A rank-one comparison for the transverse-field Ising model on a graph of five sites and eight bonds

Each site has a spin ½ with Pauli matrices X, Y, Z, and a string is a product of these. Enclose the lowest eigenvalue E₀ of
  (a) H = −Z₁Z₂ − Z₁Z₃ − Z₂Z₃ − Z₂Z₄ + 2Z₂Z₅ − Z₃Z₄ + 2Z₃Z₅ + 2Z₄Z₅ − 3X₁ − 3X₂ − 3X₃ − 3X₄ − 3X₅
  (b) H = −Z₁Z₂ − Z₁Z₃ − Z₂Z₃ − Z₂Z₄ − Z₂Z₅ − Z₃Z₄ − Z₃Z₅ − Z₄Z₅ − 2X₁ − 2X₂ − 2X₃ − 2X₄ − 2X₅
  (c) H = Z₁Z₂ + Z₁Z₃ + 2Z₂Z₃ + Z₂Z₄ + Z₂Z₅ + Z₃Z₄ + Z₃Z₅ + 2Z₄Z₅ − 6X₁ − 6X₂ − 6X₃ − 6X₄ − 6X₅

Bounds, including intermediate ones, are rounded outwards (lower ones down, upper ones up). Percentages come from the rounded numbers as printed.

(a) Write H = T + V, with T the field. Flipping all spins changes neither. In the Z basis and in binary order from all up, with the first spin kept up, V = 1, −11, 1, −3, 3, −1, −1, 3, 3, −1, −1, 3, 1, 5, −7, 5. Adding the two minima gives E₀ ≥ −15 − 11 = −26.

By Perron–Frobenius the ground state is even under that flip, and an even excitation of T's ground state φ reverses at least two X's. In the even sector, T's lowest level is −15 and its next is Δ = 2(3 + 3) = 12 higher, so there T ≥ −3 − 12|φ⟩⟨φ|. With D = V + 14.47, this gives H + 17.47 ≥ D − Δ|φ⟩⟨φ|. As D is positive, the right side is nonnegative just when ⟨φ|D⁻¹|φ⟩ ≤ 1/Δ, and φ weights all configurations equally. Counting equal values of V together, 16⟨φ|D⁻¹|φ⟩ is
  1/3.47 + 1/7.47 + 1/11.47 + 4/13.47 + 3/15.47 + 4/17.47 + 2/19.47 ≤ 1.3319 ≤ 16/12,
which proves E₀ ≥ −17.47.

For an upper bound, take these blocks side by side (unnormalized, with Z = 1 on ↑):
  3|↑↑⟩ + |↑↓⟩ + 2|↓↑⟩ + |↓↓⟩ on sites 1 and 3, with ⟨X₁⟩ = 14/15, ⟨Z₁⟩ = ⟨Z₁Z₃⟩ = 1/3, ⟨X₃⟩ = 2/3, ⟨Z₃⟩ = 11/15
  2|↑↑↑⟩ + 6|↑↑↓⟩ + |↑↓↑⟩ + 2|↑↓↓⟩ + |↓↑↑⟩ + 2|↓↑↓⟩ + |↓↓↑⟩ + |↓↓↓⟩ on sites 2, 4 and 5, with ⟨X₂⟩ = ⟨X₄⟩ = ⟨X₅⟩ = 17/26, ⟨Z₂⟩ = ⟨Z₄⟩ = 19/26, ⟨Z₅⟩ = −19/26, ⟨Z₂Z₄⟩ = 8/13, ⟨Z₂Z₅⟩ = ⟨Z₄Z₅⟩ = −8/13
A term's mean is the product of its parts' means in the blocks. This gives ⟨H⟩ = −(1/3)·(19/26) − 1/3 − (19/26)·(11/15) − 8/13 + 2·(−8/13) − (11/15)·(19/26) + 2·(11/15)·(−19/26) + 2·(−8/13) − 3·(14/15) − 3·(17/26) − 3·(2/3) − 3·(17/26) − 3·(17/26) = −3214/195 ≤ −16.4820.

Hence −17.47 ≤ E₀ ≤ −16.4820, a gap of 67% of the trial energy's depth below the lowest level of the field alone (at −15). Numerically (uncertified) E₀ ≈ −17.2293, so the upper bound has 76% of the slack.

(b) Now V = −8, −2, −2, 0, 0, 2, 2, 0, 0, 2, 2, 0, 4, 2, 2, −4. Adding the two minima gives E₀ ≥ −10 − 8 = −18.

In the even sector, T's lowest level is −10 and its next is Δ = 2(2 + 2) = 8 higher, so there T ≥ −2 − 8|φ⟩⟨φ|. With D = V + 9.98, this gives H + 11.98 ≥ D − Δ|φ⟩⟨φ|. Then 16⟨φ|D⁻¹|φ⟩ is
  1/1.98 + 1/5.98 + 2/7.98 + 5/9.98 + 6/11.98 + 1/13.98 ≤ 1.9963 ≤ 16/8,
which proves E₀ ≥ −11.98.

For an upper bound, take these blocks side by side:
  |↑↑⟩ + 3|↑↓⟩ + 2|↓↑⟩ + 7|↓↓⟩ on sites 1 and 3, with ⟨X₁⟩ = 46/63, ⟨Z₁⟩ = −43/63, ⟨X₃⟩ = 34/63, ⟨Z₃⟩ = −53/63, ⟨Z₁Z₃⟩ = 37/63
  |↑⟩ + 3|↓⟩ on site 2, with ⟨X₂⟩ = 3/5, ⟨Z₂⟩ = −4/5
  |↑↑⟩ + 2|↑↓⟩ + 2|↓↑⟩ + 6|↓↓⟩ on sites 4 and 5, with ⟨X₄⟩ = ⟨X₅⟩ = 28/45, ⟨Z₄⟩ = ⟨Z₅⟩ = −7/9, ⟨Z₄Z₅⟩ = 29/45
This gives ⟨H⟩ = −(−43/63)·(−4/5) − 37/63 − (−4/5)·(−53/63) − (−4/5)·(−7/9) − (−4/5)·(−7/9) − (−53/63)·(−7/9) − (−53/63)·(−7/9) − 29/45 − 2·(46/63) − 2·(3/5) − 2·(34/63) − 2·(28/45) − 2·(28/45) ≤ −11.2324.

Hence −11.98 ≤ E₀ ≤ −11.2324, a gap of 61% of the trial energy's depth below the lowest level of the field alone (at −10). Numerically E₀ ≈ −11.7161, so the upper bound has 65% of the slack.

(c) Now V = 10, 2, 2, 2, 0, −4, −4, 0, 0, −4, −4, 0, −2, −2, −2, 6. Adding the two minima gives E₀ ≥ −30 − 4 = −34.

In the even sector, T's lowest level is −30 and its next is Δ = 2(6 + 6) = 24 higher, so there T ≥ −6 − 24|φ⟩⟨φ|. With D = V + 24.51, this gives H + 30.51 ≥ D − Δ|φ⟩⟨φ|. Then 16⟨φ|D⁻¹|φ⟩ is
  4/20.51 + 3/22.51 + 4/24.51 + 3/26.51 + 1/30.51 + 1/34.51 ≤ 0.6665 ≤ 16/24,
which proves E₀ ≥ −30.51.

For an upper bound, take these blocks side by side:
  |↑⟩ + |↓⟩ on site 1, with ⟨X₁⟩ = 1, ⟨Z₁⟩ = 0
  5|↑↑⟩ + 6|↑↓⟩ + 6|↓↑⟩ + 5|↓↓⟩ on sites 2 and 3, with ⟨X₂⟩ = ⟨X₃⟩ = 60/61, ⟨Z₂⟩ = ⟨Z₃⟩ = 0, ⟨Z₂Z₃⟩ = −11/61
  5|↑↑⟩ + 6|↑↓⟩ + 6|↓↑⟩ + 5|↓↓⟩ on sites 4 and 5, with ⟨X₄⟩ = ⟨X₅⟩ = 60/61, ⟨Z₄⟩ = ⟨Z₅⟩ = 0, ⟨Z₄Z₅⟩ = −11/61
This gives ⟨H⟩ = 2·(−11/61) + 2·(−11/61) − 6 − 6·(60/61) − 6·(60/61) − 6·(60/61) − 6·(60/61) = −1850/61 ≤ −30.3278.

Hence −30.51 ≤ E₀ ≤ −30.3278, a gap of 56% of the trial energy's depth below the lowest level of the field alone (at −30). Numerically E₀ ≈ −30.4967, so the upper bound has 93% of the slack.